The zero-point energy of springs on a graph of five sites and eight bonds

Each site has a position x and a momentum p = −i∂/∂x. Enclose the lowest eigenvalue E₀ of
  (a) 2H = Σ pᵢ² + 2x₁² + 2x₂² + 2x₃² + 2x₄² + 2x₅² + (x₁ − x₂)² + (x₁ − x₃)² + (x₂ − x₃)² + (x₂ − x₄)² + (x₂ − x₅)² + (x₃ − x₄)² + (x₃ − x₅)² + (x₄ − x₅)²
  (b) 2H = Σ pᵢ² + 3x₁² + 2x₂² + 2x₃² + 2x₄² + 2x₅² + 3(x₁ − x₂)² + 3(x₁ − x₃)² + 3(x₂ − x₃)² + 3(x₂ − x₄)² + 3(x₂ − x₅)² + 3(x₃ − x₄)² + 3(x₃ − x₅)² + 3(x₄ − x₅)²
  (c) 2H = Σ pᵢ² + x₁² + x₂² + x₃² + x₄² + x₅² + (x₁ − x₂)² + (x₁ − x₃)² + (x₂ − x₃)² + (x₂ − x₄)² + (x₂ − x₅)² + (x₃ − x₄)² + (x₃ − x₅)² + (x₄ − x₅)²

Bounds are rounded outwards (lower ones down, upper ones up), and the rounded matrix W has its diagonal lowered where the proof needs it. Percentages come from the rounded numbers as printed.

(a) The potential is xᵀKx/2, with K = [[4, −1, −1, 0, 0], [−1, 6, −1, −1, −1], [−1, −1, 6, −1, −1], [0, −1, −1, 5, −1], [0, −1, −1, −1, 5]]. Dropping the springs gives E₀ ≥ 5√2/2 ≥ 3.5355, and a product of Gaussians gives E₀ ≤ ½Σ√Kᵢᵢ = 1 + √5 + √6 ≤ 5.6856. The exact answer is ½ tr √K, so let W be a rounded, symmetric √K. With A = ∇ + Wx and R = K − W², 2H = A†·A + ΣWᵢᵢ + xᵀRx. If R is diagonally dominant then R ⪰ 0, and ½ tr W is a lower bound. The energy of the state exp(−xᵀWx/2) exceeds that by ¼ tr(RW⁻¹), which is at most (tr R)/(4w) if W ⪰ w > 0.

Take W = [[1.8, −0.2, −0.2, 0, 0], [−0.2, 2.2, −0.2, −0.2, −0.2], [−0.2, −0.2, 2.2, −0.2, −0.2], [0, −0.2, −0.2, 2, −0.3], [0, −0.2, −0.2, −0.3, 2]].
Then R = [[0.68, −0.24, −0.24, −0.08, −0.08], [−0.24, 1, −0.24, −0.26, −0.26], [−0.24, −0.24, 1, −0.26, −0.26], [−0.08, −0.26, −0.26, 0.83, 0.12], [−0.08, −0.26, −0.26, 0.12, 0.83]], whose diagonal dominates by 0.04, 0, 0, 0.11, 0.11. So E₀ ≥ 5.1. Gershgorin's discs give w = 1.3, and E₀ ≤ 5.1 + 4.34/(4·1.3) = 1543/260 ≤ 5.9347, which does not improve on the earlier upper bound.

Take W = [[1.92, −0.24, −0.24, −0.04, −0.04], [−0.24, 2.36, −0.24, −0.24, −0.24], [−0.24, −0.24, 2.36, −0.24, −0.24], [−0.04, −0.24, −0.24, 2.16, −0.26], [−0.04, −0.24, −0.24, −0.26, 2.16]].
Then R = [[0.1952, −0.0496, −0.0496, 0.0376, 0.0376], [−0.0496, 0.2, −0.04, −0.0448, −0.0448], [−0.0496, −0.04, 0.2, −0.0448, −0.0448], [0.0376, −0.0448, −0.0448, 0.15, 0.0064], [0.0376, −0.0448, −0.0448, 0.0064, 0.15]], whose diagonal dominates by 0.0208, 0.0208, 0.0208, 0.0164, 0.0164. So E₀ ≥ 5.48. Gershgorin's discs give w = 1.36, and E₀ ≤ 5.48 + 0.8952/(4·1.36) ≤ 5.6446.

Hence 5.48 ≤ E₀ ≤ 5.6446, a gap of 7.8% of the upper bound on what the springs add (5.6446 − 3.5355 = 2.1091). Numerically (uncertified) E₀ ≈ 5.5776, so the lower bound has 59% of the slack.

(b) Now K = [[9, −3, −3, 0, 0], [−3, 14, −3, −3, −3], [−3, −3, 14, −3, −3], [0, −3, −3, 11, −3], [0, −3, −3, −3, 11]]. Without springs, E₀ ≥ 2√2 + √3/2 ≥ 3.6944, and a product of Gaussians gives E₀ ≤ ½Σ√Kᵢᵢ = 3/2 + √11 + √14 ≤ 8.5583.

Keeping only the diagonal and the bonds, take W = [[2.6, −0.5, −0.5, 0, 0], [−0.5, 3.4, −0.5, −0.5, −0.5], [−0.5, −0.5, 3.4, −0.5, −0.5], [0, −0.5, −0.5, 2.9, −0.6], [0, −0.5, −0.5, −0.6, 2.9]].
Then R = [[1.74, −0.25, −0.25, −0.5, −0.5], [−0.25, 1.44, −0.35, −0.4, −0.4], [−0.25, −0.35, 1.44, −0.4, −0.4], [−0.5, −0.4, −0.4, 1.73, −0.02], [−0.5, −0.4, −0.4, −0.02, 1.73]], whose diagonal dominates by 0.24, 0.04, 0.04, 0.41, 0.41. So E₀ ≥ 7.6. Gershgorin's discs give w = 1.3, and E₀ ≤ 7.6 + 8.08/(4·1.3) = 119/13 ≤ 9.1539, which does not improve on the earlier upper bound.

Take W = [[2.8, −0.5, −0.5, −0.1, −0.1], [−0.5, 3.5, −0.55, −0.55, −0.55], [−0.5, −0.55, 3.5, −0.55, −0.55], [−0.1, −0.55, −0.55, 3.1, −0.55], [−0.1, −0.55, −0.55, −0.55, 3.1]].
Then R = [[0.64, −0.235, −0.235, −0.015, −0.015], [−0.235, 0.5925, −0.005, −0.025, −0.025], [−0.235, −0.005, 0.5925, −0.025, −0.025], [−0.015, −0.025, −0.025, 0.4725, −0.205], [−0.015, −0.025, −0.025, −0.205, 0.4725]], whose diagonal dominates by 0.14, 0.3025, 0.3025, 0.2025, 0.2025. So E₀ ≥ 8. Gershgorin's discs give w = 1.35, and E₀ ≤ 8 + 2.77/(4·1.35) = 4597/540 ≤ 8.5130.

Hence 8 ≤ E₀ ≤ 8.5130, a gap of 11% of the upper bound on what the springs add (8.513 − 3.6944 = 4.8186). Numerically E₀ ≈ 8.2134, so the upper bound has 58% of the slack.

(c) Now K = [[3, −1, −1, 0, 0], [−1, 5, −1, −1, −1], [−1, −1, 5, −1, −1], [0, −1, −1, 4, −1], [0, −1, −1, −1, 4]]. Without springs, E₀ ≥ 5/2 = 2.5, and a product of Gaussians gives E₀ ≤ ½Σ√Kᵢᵢ = 2 + √3/2 + √5 ≤ 5.1021.

Keeping only the diagonal and the bonds, take W = [[1.5, −0.3, −0.3, 0, 0], [−0.3, 2.1, −0.3, −0.3, −0.3], [−0.3, −0.3, 2.1, −0.3, −0.3], [0, −0.3, −0.3, 1.8, −0.3], [0, −0.3, −0.3, −0.3, 1.8]].
Then R = [[0.57, −0.01, −0.01, −0.18, −0.18], [−0.01, 0.23, −0.01, −0.01, −0.01], [−0.01, −0.01, 0.23, −0.01, −0.01], [−0.18, −0.01, −0.01, 0.49, −0.1], [−0.18, −0.01, −0.01, −0.1, 0.49]], whose diagonal dominates by 0.19, 0.19, 0.19, 0.19, 0.19. So E₀ ≥ 4.65. Gershgorin's discs give w = 0.9, and E₀ ≤ 4.65 + 2.01/(4·0.9) = 125/24 ≤ 5.2084, which does not improve on the earlier upper bound.

Take W = [[1.62, −0.28, −0.28, −0.06, −0.06], [−0.28, 2.1, −0.28, −0.28, −0.28], [−0.28, −0.28, 2.1, −0.28, −0.28], [−0.06, −0.28, −0.28, 1.88, −0.3], [−0.06, −0.28, −0.28, −0.3, 1.88]].
Then R = [[0.2116, −0.0704, −0.0704, 0.0352, 0.0352], [−0.0704, 0.2764, −0.0592, −0.0648, −0.0648], [−0.0704, −0.0592, 0.2764, −0.0648, −0.0648], [0.0352, −0.0648, −0.0648, 0.2152, −0.0324], [0.0352, −0.0648, −0.0648, −0.0324, 0.2152]], whose diagonal dominates by 0.0004, 0.0172, 0.0172, 0.018, 0.018. So E₀ ≥ 4.79. Gershgorin's discs give w = 0.94, and E₀ ≤ 4.79 + 1.1948/(4·0.94) ≤ 5.1078, which does not improve on the earlier upper bound.

Hence 4.79 ≤ E₀ ≤ 5.1021, a gap of 12% of the upper bound on what the springs add (5.1021 − 2.5 = 2.6021). Numerically E₀ ≈ 4.9335, so the upper bound has 54% of the slack.